Moment hierarchy for the spin-1/2 Heisenberg model on a bond-depleted simple cubic lattice, J = (1, 0.5, 0.6)

Spins 1/2 sit on an infinite simple cubic lattice with 1/3 of its bonds removed. Its 3D cell has eight sites (A1 to A4, B1 to B4), and A1(1,0,0) is A1 shifted by (1,0,0) cells. Each cell's 16 bonds form three symmetry classes:
class 1, J₁ = 1: A1–A1(1,0,0), A2–A2(1,0,0), A3–A3(1,0,0), A4–A4(1,0,0) (making chains)
class 2, J₂ = 0.5: A1–B1, A1–B3, A2–B1, A2–B3, A3–B2, A3–B4, A4–B2, A4–B4 (making squares)
class 3, J₃ = 0.6: A1–A3(0,0,1), A1–A4(0,1,1), A2–A3, A2–A4(0,1,0) (making squares)
H = Σ J Sᵢ·Sⱼ counts each bond once, with ħ = 1. Bound the ground-state energy per site, e.

Bounds and proved ranges are rounded outwards (lower ends down, upper ends up), and a tiny safety margin can shift even round values. Gaps and percentages come from the printed numbers.

Let c₁, c₂, c₃ be the means of ⟨S·S⟩ over each class. Then e = 0.5 c₁ + 0.5 c₂ + 0.3 c₃. Squares give a first bound. Their four-spin terms cancel by S×S = iS, and an unbonded pair is given its extreme S·S.
Let S be A1's spin, and L₁ the sum over A1(1,0,0), A1(−1,0,0), L₂ the sum over B1, B3 and L₃ the sum over A3(0,0,1), A4(0,1,1). For U = −3.47 S − 0.5 L₁ − 0.5 L₂ − 0.28 L₃ + iS×(L₁ + L₂ + 0.56 L₃) and V = 1.74 + S·(L₁ + L₂ + 0.56 L₃),
  0 ≤ U†·U + V² = 12.058275 + 11.89 S·L₁ + 11.89 S·L₂ + 7.1512 S·L₃ + L₁² + 2L₁·L₂ + 1.12 L₁·L₃ + L₂² + 1.12 L₂·L₃ + 0.3136 L₃².
On average S·L₁ = 2c₁, S·L₂ = 2c₂, S·L₃ = 2c₃, L₁² ≤ 2, L₁·L₂ ≤ 1, L₁·L₃ ≤ 1, L₂² ≤ 2, L₂·L₃ ≤ 1 and L₃² ≤ 2, so 23.78 c₁ + 23.78 c₂ + 14.3024 c₃ ≥ −20.925475.
Multiplying by 0.02103 gives e ≥ −0.44007 + R, with the remainder R = −0.0001 c₁ − 0.0001 c₂ − 0.00078 c₃ (rounded away from zero). Since c₁ ≤ 1/4, c₂ ≤ 1/4 and c₃ ≤ 1/4, R ≥ −0.00025. So e ≥ −0.4404.

Any state bounds e from above. These repeat a unit along the given cell vectors, perhaps with commuting or disjoint gates on top, so that interval arithmetic can evaluate them on the infinite lattice.
optimized unit | repeated by | e ≤
16 unentangled spins | (2,0,0) (0,1,0) (0,0,1) | −0.325 + 10⁻⁶
16 spins with 32 commuting gates exp(−iθSᶻSᶻ), one a bond, in local axes | (2,0,0) (0,1,0) (0,0,1) | −0.3964
one 16-site cluster | (2,0,0) (0,1,0) (0,0,1) | −0.3708
one 16-site cluster joined by four 4-site gates | (2,0,0) (0,1,0) (0,0,1) | −0.4002

The matrix ⟨P†Q⟩ over any list of operators is positive semidefinite in every state. A ground state averaged over symmetries keeps its energy, so entries can be equated under translations and 16 point operations, and many vanish or coincide by spin symmetries and time reversal. Optimizing over the remaining entries, or moments, is a semidefinite program, whose dual certificate is verified in interval arithmetic. Lists are centred on A1 and B1, with 1 included, and reach is the sum of an operator's sites' distances from the centre, in bonds. For example, with A1, A1(1,0,0), B1 as sites 0 to 2, the matrix's real part, summed over components, includes
P \ Q | S₀ | S₁ | S₂ | iS₀×S₁ | iS₀×S₂
S₀ | 3/4 | c₁ | c₂ | −c₁ | −c₂
S₁ | c₁ | 3/4 | ⟨S₁·S₂⟩ | c₁ | 0
S₂ | c₂ | ⟨S₁·S₂⟩ | 3/4 | 0 | c₂
iS₀×S₁ | −c₁ | c₁ | 0 | 3/8 − (1/2)c₁ | (1/2)⟨S₁·S₂⟩
iS₀×S₂ | −c₂ | 0 | c₂ | (1/2)⟨S₁·S₂⟩ | 3/8 − (1/2)c₂

rung | operators added (how many at each centre) | moments | e ≥ | relative gap to −0.4002 | uncertified c₁, c₂, c₃ | seconds
1 | Sᵢ to reach 1 (7+3) | 11 | −0.9751 | 144% | −0.75, −0.75, −0.75 | <0.1
2 | Sᵢ to reach 3 (51+38) | 116 | −0.9751 | 144% | −0.75, −0.75, −0.75 | <0.1
3 | Sᵢ·Sⱼ on bonds to reach 3 (28+12) | 182 | −0.6205 | 55% | −0.47, −0.49, −0.47 | 0.1
4 | Sᵢ×Sⱼ on bonds to reach 3 (28+12) | 309 | −0.4337 | 8.4% | −0.36, −0.34, −0.28 | 0.2
5 | rank-2 SᵢSⱼ on bonds to reach 3 (28+12) | 309 | −0.4337 | 8.4% | −0.36, −0.34, −0.28 | 0.2
6 | products of spins two steps apart to reach 2 (93+30) | 835 | −0.4176 | 4.3% | −0.34, −0.34, −0.26 | 0.8
7 | three-spin products to reach 3 (148+44) | 1359 | −0.4160 | 3.9% | −0.34, −0.34, −0.26 | 4
8 | Sᵢ to reach 5 (165+144); Sᵢ×Sⱼ on bonds to reach 5 (70+52) | 4434 | −0.4132 | 3.2% | −0.34, −0.33, −0.26 | 51
Rank 2 is the symmetric traceless part of the tensor product, and pairs two steps apart get all three products. Three-spin products live on connected triples, as Sᵢ(Sⱼ·Sₖ) and Sᵢ·(Sⱼ×Sₖ). The levels of a three-arm star require c₁ + 2c₂ ≥ −1.25, but rungs 1, 2 and 3 have −2.25, −2.25 and −1.45. Rung 4 has −1.04.

Starting from rung 7's −0.4160, each group of operators is either dropped or extended by one shell, and the extensions' gains were used to choose rung 8:
operators | e ≥ if dropped | next reach (how many) | moments | e ≥ if extended
Sᵢ | −0.4191 | 4 (95+82) | 2286 | −0.4148
Sᵢ·Sⱼ on bonds | −0.4160 | 5 (70+52) | 1733 | −0.4160
Sᵢ×Sⱼ on bonds | −0.4182 | 5 (70+52) | 2099 | −0.4145
rank-2 SᵢSⱼ on bonds | −0.4160 | 5 (70+52) | 2473 | −0.4160
products of spins two steps apart | −0.4185 | not run | – | –
three-spin products | −0.4176 | 4 (172+48) | 1903 | −0.4159
Dropping Sᵢ costs most, 0.0031 or 20% of that rung's gap. Of the extensions that were run, that of Sᵢ×Sⱼ on bonds gains most, 0.0015 or 9.5% of that rung's gap. Adding Sᵢ·Sⱼ on bonds gained 0.3546 at first, but none of that is lost by dropping them now.

Rung 8 raises the −0.4404 worked out above to −0.4132, with a separate certificate that isn't printed. So −0.4132 ≤ e ≤ −0.4002, which is 0.0752 to 0.0882 below the unentangled state's −0.325. Quantum Monte Carlo on 1280 sites at temperature 1/40 gives an uncertified −0.4044 ± 0.0001, 68% of the way from the lower bound to the upper. Minimizing and maximizing a mean under rung 7 and e ≤ −0.4002 bounds it too.
symmetry-averaged mean | rung 8, uncertified | best trial state | proved range
c₁ | −0.338 | −0.330 | −0.406 to −0.242
c₂ | −0.333 | −0.315 | −0.408 to −0.249
c₃ | −0.261 | −0.261 | −0.354 to −0.145
S·S on A1–A2 (2 steps) | 0.202 | not run | ≥ 0.032
S·S on A1–A2(0,0,1) (2 steps) | 0.189 | not run | 0.011 to 0.246
S·S on A1–A2(1,0,0) (3 steps) | −0.188 | not run | −0.307 to 0.005
S·S on A1–A2(1,0,1) (3 steps) | −0.184 | not run | not run
S·S on A1–B2 (4 steps) | 0.205 | not run | not run

At other values of J₃, rung 7 and a state with commuting gates, its repeating unit and angles chosen afresh for each row, give these bounds, beside the rung's uncertified means:
J₃ | e ≥ | e ≤ | relative gap | c₁ | c₂ | c₃ | S·S on A1–A2
0 | −0.3593 | −0.3330 | 7.9% | −0.36 | −0.36 | 0.00 | 0.20
0.2 | −0.3716 | −0.3510 | 5.9% | −0.36 | −0.35 | −0.17 | 0.20
0.4 | −0.3916 | −0.3722 | 5.2% | −0.35 | −0.35 | −0.22 | 0.21
0.8 | −0.4438 | −0.4232 | 4.9% | −0.33 | −0.33 | −0.29 | 0.21
1 | −0.4743 | −0.4522 | 4.9% | −0.31 | −0.32 | −0.32 | 0.21
1.4 | −0.5417 | −0.5154 | 5.1% | −0.29 | −0.30 | −0.35 | 0.19